An exciton in an anisotropic sheet

The reduced masses along x and y are 1 and 4/3. In effective atomic units H = ½p_x² + 0.375p_y² − 1/r. Enclose E, the third level with even parity under x → −x and even parity under y → −y, in the 2D continuum.

Bounds are rounded outwards (lower ones down, upper ones up). Gaps and percentages come from the printed numbers.

Lowering every inverse mass to 0.75 leaves a Coulomb level with n = 5/2, so E ≥ −1/(2·0.75·2.5²) ≥ −0.10667.

To prove E ≥ ε, show that H − ε has at most two negative eigenvalues. For a share t of the kinetic energy, write H − ε = [t(p² + λ²)/2 − 1/r] + W. The bracket is diagonal in the Sturmians, which are Coulomb functions with the common exponent λ and ⟨1/r⟩ = 1. Its entries are tλn − 1, with n = radial nodes + |m| + ½, so only the first few are negative. W is a sum of squares ‖Xψ‖². Projecting each Xψ on a few Sturmians can only lower it, and leaves a finite matrix (Bazley–Fox).

Take t = 0.75, λ = 0.52 and ε = −0.10141, so that W = 0.125p_x² + 0.00001. Drop the last term, which is positive. Let c₁ to c₁₂ be ψ's coefficients on (n, abs(m)) = (1/2, 0), (3/2, 0), (5/2, 0), (5/2, 2), (7/2, 0), (7/2, 2), (9/2, 0), (9/2, 2), (9/2, 4), (11/2, 0), (11/2, 2), (11/2, 4). The bracket is nonnegative on all others, and on these it gives
  −0.805c₁² − 0.415c₂² − 0.025c₃² − 0.025c₄² + 0.365c₅² + 0.365c₆² + 0.755c₇² + 0.755c₈² + 0.755c₉² + 1.145c₁₀² + 1.145c₁₁² + 1.145c₁₂².
Projected on n ≤ 9/2, the term in p_x² adds
  0.01517(c₁ + (6/7)c₂ − (5/14)c₃ − (25√3/28)c₄ − (1/2)c₅ − (√15/4)c₆ − (9/14)c₇ − (9√5/28)c₈ − (5/14)c₁₀ − (√105/28)c₁₁)²
  + 0.02786(c₂ + (3/4)c₃ + (√3/8)c₄ − (7/12)c₅ − (7√15/24)c₆ − (3/4)c₇ − (3√5/8)c₈ − (5/12)c₁₀ − (√105/24)c₁₁)²
  + 0.03656(c₃ + (√3/6)c₄ + (5/9)c₅ + (√15/18)c₆ − c₇ − (√5/2)c₈ − (5/9)c₁₀ − (√105/18)c₁₁)²
  + 0.03917(c₄ + (7√5/45)c₆ − (√15/15)c₈ − (2√105/15)c₉ − (√35/45)c₁₁ − (2√105/45)c₁₂)²
  + 0.03611(c₅ + (√15/10)c₆ − c₁₀ − (√105/10)c₁₁)²
  + 0.03792(c₆ − (√7/7)c₁₁ − (2√21/7)c₁₂)².
The sum has the diagonal −0.790, −0.376, 0.0292, 0.0548, 0.426, 0.465, 0.814, 0.831, 0.828, 1.20, 1.21, 1.22. Eliminating c₁₂ down to c₁ gives the pivots 1.22, 1.21, 1.20, 0.828, 0.828, 0.807, 0.460, 0.419, 0.049, 0.011, −0.413, −0.802. With only two negative pivots, E ≥ −0.10141.

Now every square is projected on n ≤ N + 1 and abs(m) ≤ max abs(m) + 1. The upper bound is Rayleigh–Ritz's on n ≤ N, with its own λ, and both are checked in interval arithmetic.
N | max abs(m) | functions | λ | t | lower | upper | gap/binding | seconds, given λ
5/2 | 2 | 4 | 0.5 | 0.75 | −0.1018 | −0.0950 | 0.071 | 0.02
9/2 | 4 | 9 | 0.5 | 0.75 | −0.0987 | −0.09601 | 0.028 | 0.02
13/2 | 6 | 16 | 0.5 | 0.75 | −0.0976 | −0.09615 | 0.015 | 0.02
19/2 | 9 | 30 | 0.5 | 0.74 | −0.09702 | −0.096222 | 0.0083 | 0.02
27/2 | 10 | 54 | 0.5 | 0.74 | −0.09666 | −0.096238 | 0.0044 | 0.02
39/2 | 12 | 98 | 0.5 | 0.74 | −0.09646 | −0.096243 | 0.0023 | 0.03
55/2 | 15 | 168 | 0.5 | 0.74 | −0.09636 | −0.096244 | 0.0012 | 0.09
79/2 | 19 | 310 | 0.5 | 0.74 | −0.096299 | −0.096245 | 5.6e-4 | 0.2
111/2 | 24 | 572 | 0.5 | 0.74 | −0.096273 | −0.096245 | 2.9e-4 | 0.8
The binding energy obeys 0.096245 ≤ −E ≤ 0.096273, and relative gaps use its lower end. The earlier lower bounds fall short of the best upper one by 11% (heaviest mass) and 5.4% (the worked projection).

At N = 79/2 and ε = −0.096299, W = 0.13p_x² + 0.005p_y² + 0.003799. Without the term in p_x², the bound is −0.108; without p_y², the bound is −0.09714.

Keeping only the lowest angular momenta, at N = 79/2 and the same λ, with t searched afresh:
max abs(m) | its weight in ψ at N = 111/2 (uncertified) | lower | upper
0 | 0.5237 | −0.26 | −0.091
2 | 0.4737 | −0.096327 | −0.09598
4 | 0.0025 | −0.096299 | −0.096243
6 | 1.0e-5 | −0.096299 | −0.096245
8 | 3.6e-8 | −0.096299 | −0.096245

The best Ritz function's moments (uncertified) are ⟨1/r⟩ ≈ 0.192, ⟨x²⟩ ≈ 12.2, ⟨y²⟩ ≈ 47.0, ⟨p_x²⟩ ≈ 0.0689 and ⟨p_y²⟩ ≈ 0.165.

Other levels, bounded the same way:
sector | level | lower | upper | level − E ≥ | ≤
even in x, odd in y | 1 | −0.275029 | −0.275026 | −0.178784 | −0.178753
odd in x, even in y | 1 | −0.238216 | −0.238192 | −0.141971 | −0.141919
odd in x, odd in y | 1 | −0.092016 | −0.092014 | 0.004229 | 0.004259
even in x, even in y | 1 | −2.30499 | −2.30468 | −2.20875 | −2.20840

Varying the mass along y:
mass along y | binding at least | at most
0.4 | 0.057740 | 0.057821
14/15 | 0.078057 | 0.078068
4/3 | 0.096245 | 0.096273
28/15 | 0.11949 | 0.11962